Quantum bond vibrations in a C₂₁H₁₅⁺ skeleton with three seven-membered rings and one eight-membered ring

In a Su–Schrieffer–Heeger model without Coulomb terms, 20 π electrons in all, each of spin ½, move on 21 carbon atoms, bonded along 1–2–3–4–5–6–7–1, 3–20–19–18–17–16–15–14–13–12–11–10–9–8–5, 4–21–11, 17–21. The one-electron matrix h has −t on each of the 24 bonds, and each t is the coordinate of its own untruncated oscillator, with the potential (t − 1)²/κ and the quantum ω. In units of an unstrained bond's hopping, κ = 1 and ω = 0.1. Enclose the ground energy E, counted from the free oscillators' zero-point energy.

Bounds are rounded outwards (lower ones down, upper ones up), and both terms of a bond's energy are rounded so as to lower it. The tables' gaps come from the printed numbers.

At t = 1, det(x + h) = (x⁹ + x⁸ − 8x⁷ − 7x⁶ + 21x⁵ + 15x⁴ − 20x³ − 10x² + 5x + 1)(x¹² − x¹¹ − 15x¹⁰ + 14x⁹ + 81x⁸ − 68x⁷ − 193x⁶ + 131x⁵ + 203x⁴ − 79x³ − 83x² − 3x + 2). The occupied Hückel levels are −2.484, −2.049, −1.892, −1.644, −1.578, −1.351, −1.305, −1.094, −0.491, −0.134, which before rounding give −28.042. A Lewis structure that doubles 1–7, 3–20, 4–21, 5–6, 8–9, 10–11, 12–13, 14–15, 16–17, 18–19, at t = 2, gives E ≤ −10·3 = −30.

At any geometry the electrons' energy is at least −tr|X| − μ, with X = h − μ, and tr|X| ≤ tr(A + XA⁻¹X)/2 for every matrix A > 0. That is quadratic in the t's, so H lies above a set of softened harmonic oscillators. For μ = 0 and a diagonal A, each atom adds −A/2. A bond gains −ct², with c the mean of 1/A on its two atoms, and its ground energy is −c/(1 − κc) + (ω/2)(√(1 − κc) − 1).
A = 2.5, as in McClelland's bound, gives E ≥ −21·1.25 − 24(0.6667 + 0.0113) = −42.522. Better, take A = 2.4 on the 15 atoms with two bonds and 2.8 on the six atoms with three bonds:
eleven bonds of type 2–2: c = 5/12, 1 − κc = 7/12, energy −0.7143 − 0.0119
eight bonds of type 2–3: c = 65/168, 1 − κc = 103/168, energy −0.6311 − 0.0109
five bonds of type 3–3: c = 5/14, 1 − κc = 9/14, energy −0.5556 − 0.01
So E ≥ −(15·2.4 + 6·2.8)/2 − 11·0.7262 − 8·0.642 − 5·0.5656 = −42.3522.

From above, relaxing the bonds to t = 1 + κp, with p the bond order, moves the levels to −3.81, −3.21, −3.04, −2.67, −2.51, −2.15, −2.09, −1.81, −0.91, −0.38, at an elastic cost of 8.705. From the unrounded levels, that determinant gives E ≤ −36.448, and mixing in states with one phonon and one electron–hole pair gives E ≤ −36.557 (60 ms). The unrounded levels' HOMO–LUMO gap goes from 0.299 to 0.654. The tables give upper minus lower bound relative to the upper bound's gain over Hückel, here 8.515. The choice A = |X|, with μ at the Fermi level, makes the inequality exact at one geometry. At the relaxed one its diagonal is 2.13, 2.07, 2.39, 2.32, 2.35, 2.09, 2.10, 2.05, 2.12, 2.04, 2.35, 2.07, 2.12, 2.06, 2.13, 1.96, 2.39, 2.05, 2.15, 2.00, 2.26. The first two rows are worked above, and the last bound is a separate certificate with a full matrix A.
A | E ≥ | gap
a number | −42.522 | 70%
by number of bonds | −42.3522 | 68%
|X| with every t ≈ 1.58 | no bound: the oscillators are unstable | undefined
|X| at the relaxed geometry | no bound: the oscillators are unstable | undefined
optimized (0.3 s) | −37.148 | 6.9%

The optimized A leaves frequencies of 0.09 to 0.80 times ω. Against the determinant it loses 0.700, 21% of that in the potential's minimum and 79% in zero-point energy, while the phonon admixture gains 0.109. Uncertified:
bonds | Hückel p | relaxed t | mean t in the lower bound
1–2 | 0.68 | 1.80 | 1.75
1–7 | 0.60 | 1.46 | 1.50
2–3 | 0.55 | 1.43 | 1.48
3–4 | 0.45 | 1.35 | 1.45
3–20 | 0.57 | 1.74 | 1.59
4–5 | 0.45 | 1.51 | 1.45
4–21 | 0.62 | 1.64 | 1.60
5–6 | 0.55 | 1.46 | 1.48
5–8 | 0.57 | 1.57 | 1.59
6–7 | 0.68 | 1.79 | 1.75
8–9 | 0.65 | 1.68 | 1.63
9–10 | 0.64 | 1.60 | 1.64
10–11 | 0.58 | 1.65 | 1.57
11–12 | 0.55 | 1.36 | 1.51
11–21 | 0.43 | 1.51 | 1.43
12–13 | 0.66 | 1.85 | 1.66
13–14 | 0.62 | 1.39 | 1.59
14–15 | 0.62 | 1.83 | 1.59
15–16 | 0.66 | 1.43 | 1.66
16–17 | 0.55 | 1.77 | 1.51
17–18 | 0.58 | 1.43 | 1.57
17–21 | 0.43 | 1.32 | 1.43
18–19 | 0.64 | 1.80 | 1.64
19–20 | 0.65 | 1.48 | 1.63

one change | range of relaxed t | E ≥, relaxed A | E ≥, optimized A | E ≤ | gap
ω = 0.03 | as above | unstable | −36.751 | −36.483 | 3.2%
ω = 0.3 | as above | unstable | −38.159 | −36.735 | 16%
ω = 0.5 | as above | unstable | −39.043 | −36.882 | 24%
ω = 1 | as above | unstable | −40.993 | −37.172 | 42%
κ = 0.1 | 1.04 to 1.07 | −28.967 | −28.964 | −28.894 | 8.2%
κ = 0.2 | 1.09 to 1.14 | −29.891 | −29.879 | −29.744 | 7.9%
κ = 0.3 | 1.13 to 1.21 | −30.814 | −30.790 | −30.593 | 7.7%
κ = 1.2 | 1.36 to 2.06 | unstable | −38.989 | −38.321 | 6.5%
κ = 1.5 | 1.43 to 2.36 | unstable | −41.785 | −41.017 | 5.9%